Ising model on the stacked triangular lattice, with J₁, J₂, J₃′ and h

The infinite stacked triangular lattice consists of the integer points (x, y, z), with metric R² = x² + xy + y² + 2z². Each site has a spin σ = ±1, and H = Σ J σᵢσⱼ − Σ h σᵢ, counting each pair once, with couplings labelled by symmetry class.

class | R² | example | pairs per site
1 | 1 | (0,0,0) to (1,0,0) | 3
2 | 2 | (0,0,0) to (0,0,1) | 1
3′ | 3 | (0,0,0) to (1,1,0), Δz = 0 | 3

Bound the ground-state energy per site, E₀, for (J₁, J₂, J₃′, h) = (4, 1, 1, 2), (3, 1, 1, 11), (3, −1, 1, 9), (3, −1, 1, 6), (3, 1, −1, 1) and (3, −1, −1, 1).

With spatial averages M = ⟨σ⟩ and C = ⟨σᵢσⱼ⟩, the energy per site is E = 3J₁C₁ + J₂C₂ + 3J₃′C₃′ − hM. An inequality that holds in every state of a small cluster can be averaged over all the cluster's symmetry images. That makes it a linear constraint on these moments in any configuration, periodic or not. Below, a, b, c, … are the values on a cluster's sites, in order, and brackets give the classes of their pairs. Each step adds a constraint that the last optimum violates, and minimizes E again. The steps were picked from a wider search, with the final certificate known.

For (4, 1, 1, 2), E = −2M + 12C₁ + C₂ + 3C₃′. Term by term, E ≥ −18 at the moments (M, C₁, C₂, C₃′) = (1, −1, −1, −1).
On the pair a (0,0,0), b (0,0,1) [in class 2], L₁ = ⟨(1−a)(1−b)⟩ = 1 − 2M + C₂ ≥ 0. It was −2 at the last optimum; now linear programming gives E ≥ −16 at (1, −1, 1, −1).
On (0,0,0), (1,0,0) [in class 1], L₂ = ⟨(1−a)(1−b)⟩ = 1 − 2M + C₁ ≥ 0. It was −2, but (0, −1, −1, −1) still reaches −16.
On the equilateral triangle a (0,0,0), b (1,0,0), c (0,1,0) [all pairs in class 1], ⟨(a+b+c)²⟩ = 3 + 6C₁ ≥ 1, as the sum is odd, so L₃ = 1 + 3C₁ ≥ 0. It was −2; now E ≥ −8 at (1/3, −1/3, −1/3, −1).
On (2,0,0), (0,1,0), (1,2,0) [all pairs in class 3′], (a+b+c)² ≥ 1 gives L₄ = 1 + 3C₃′ ≥ 0. It was −2; now E ≥ −6 at (1/3, −1/3, −1/3, −1/3).
The certificate is E + 6 = L₁ + 4L₃ + L₄, in which no term is negative. From above, a search of periodic cells suggests σ = −1 only where y + z ≡ 0 mod 2 (2-site cell). Per cell 4 of 6, 2 of 2 and 4 of 6 pairs are antiparallel, and the moments are (0, −1/3, −1, −1/3), so E₀ = −6.
Relative to the ordering energy (a uniformly random configuration’s energy minus this one’s), 6, the gap went 200%, 167%, 167%, 33%, 0, and dropping one constraint reopens it to 11% (L₁), 133% (L₃) or 33% (L₄). The simpler choice of σ = +1 everywhere has moments (1, 1, 1, 1), so the certificate's nonzero terms are L₃ = 4 and L₄ = 4, and it lies 4·4 + 4 = 20 above the lower bound.

For (3, 1, 1, 11), E = −11M + 9C₁ + C₂ + 3C₃′. With L₁ to L₄, E ≥ −8 at (1/3, −1/3, −1/3, −1/3).
On the rhombus a (0,0,0), b (1,0,0), c (0,1,0), d (1,1,0) [ab, ac, bc, bd, cd in class 1; ad in 3′], ⟨(a+b+c+d−1)²⟩ = 5 − 8M + 10C₁ + 2C₃′ ≥ 1, so L₅ = 2 − 4M + 5C₁ + C₃′ ≥ 0. It was −4/3; now E ≥ −6 at (5/9, 1/9, 1/9, −1/3).
On the centred triangle a (1,−1,0), b (−1,0,0), c (0,0,0), d (0,1,0) [ac, bc, cd in 1; ab, ad, bd in 3′], ⟨(a+b+c+d−1)²⟩ = 5 − 8M + 6C₁ + 6C₃′ ≥ 1, so L₆ = 2 − 4M + 3C₁ + 3C₃′ ≥ 0. It was −8/9; now E ≥ −11/2 at (1/2, 0, 0, 0).
The certificate is E + 11/2 = L₁ + (3/4)L₂ + (21/16)L₅ + (9/16)L₆. Take σ = −1 only at (0,0,0), with periods (1,0,1), (1,0,−1), (0,2,0) (4-site cell). Per cell 6 of 12, 2 of 4 and 6 of 12 pairs are antiparallel, which matches the optimum, so E₀ = −11/2.
Relative to the ordering energy, 11/2, the gap went 45%, 9.1%, 0, and dropping one constraint reopens it to 18% (L₁), 9.1% (L₂), 21% (L₅) or 9.1% (L₆). For general couplings the multipliers are J₂ on L₁, (3h − 6J₁ − 6J₂ − 6J₃′)/4 on L₂, (18J₁ + 6J₂ − 6J₃′ − 3h)/16 on L₅ and (18J₃′ + h − 6J₁ − 2J₂)/16 on L₆. Varying h alone, the proof holds for 10 ≤ h ≤ 18. Below 10 the structure is beaten by σ = −1 only where y + z ≡ 0 mod 2 (2-site cell), with moments (0, −1/3, −1, −1/3).

For (3, −1, 1, 9), E = −9M + 9C₁ − C₂ + 3C₃′. With L₁ to L₆, E ≥ −11/2 at (1/2, 0, 1, 0).
The certificate is E + 11/2 = (3/4)L₂ + (21/16)L₅ + (9/16)L₆ + (1 − C₂). Take σ = −1 only at (0,0,0), with periods (0,0,1), (2,0,0), (0,2,0) (4-site cell). Per cell 6 of 12, 0 of 4 and 6 of 12 pairs are antiparallel, which matches the optimum, so E₀ = −11/2.
Relative to the ordering energy, 11/2, dropping one constraint reopens the gap to 9.1% (L₂), 21% (L₅) or 9.1% (L₆). As M = 1/2 − (3/4)L₂ + (3/16)L₅ − (1/16)L₆, any configuration within ε of E₀ has 1/2 − ε ≤ M ≤ 1/2 + (1/7)ε.

For (3, −1, 1, 6), E = −6M + 9C₁ − C₂ + 3C₃′. With L₁ to L₆, E ≥ −5 at (0, −1/3, 1, −1/3).
The certificate is E + 5 = (1/2)L₃ + (1/2)L₄ + (3/2)L₅ + (1 − C₂). Take σ = −1 only where y ≡ 0 mod 2 (2-site cell). Per cell 4 of 6, 0 of 2 and 4 of 6 pairs are antiparallel, which matches the optimum, so E₀ = −5.
Relative to the ordering energy, 5, dropping one constraint reopens the gap to 20% (L₃) or 13% (L₅). Dropping just L₄ costs nothing. For general couplings the multipliers are (12J₁ − 5h)/12 on L₃, (12J₃′ − h)/12 on L₄, h/4 on L₅ and −J₂ on (1 − C₂). Varying h alone, the proof holds for 0 ≤ h ≤ 36/5.

For (3, 1, −1, 1), E = −M + 9C₁ + C₂ − 3C₃′. With L₁ to L₆, E ≥ −7 at (0, −1/3, −1, 1).
The certificate is E + 7 = (1/2)L₁ + 3L₃ + (1/2)(1 + C₂) + 3(1 − C₃′). Take σ = −1 only where 2x − 2y + 3z ≡ 0, 1, 2 mod 6 (6-site cell). Per cell 12 of 18, 6 of 6 and 0 of 18 pairs are antiparallel, which matches the optimum, so E₀ = −7.
Relative to the ordering energy, 7, dropping one constraint reopens the gap to 4.8% (L₁) or 79% (L₃). The simpler choice of σ = −1 only where x − y − z ≡ 0 mod 3 (3-site cell) has moments (1/3, −1/3, −1/3, 1), so the certificate's nonzero term is 1 + C₂ = 2/3, and it lies (1/2)·(2/3) = 1/3 above the lower bound.

For (3, −1, −1, 1), E = −M + 9C₁ − C₂ − 3C₃′. With L₁ to L₆, E ≥ −22/3 at (1/3, −1/3, 1, 1).
The certificate is E + 22/3 = (1/2)L₂ + (17/6)L₃ + (1 − C₂) + 3(1 − C₃′). Take σ = −1 only where x − y ≡ 0 mod 3 (3-site cell). Per cell 6 of 9, 0 of 3 and 0 of 9 pairs are antiparallel, which matches the optimum, so E₀ = −22/3.
Relative to the ordering energy, 22/3, dropping one constraint reopens the gap to 70% (L₃). Dropping just L₂ costs nothing. For general couplings the multipliers are h/2 on L₂, (6J₁ − h)/6 on L₃, −J₂ on (1 − C₂) and −3J₃′ on (1 − C₃′). Varying h alone, the proof holds for 0 ≤ h ≤ 18. Above 18 the structure is beaten by σ = +1 everywhere, with moments (1, 1, 1, 1).

The searches whose results were kept took 0.8 s.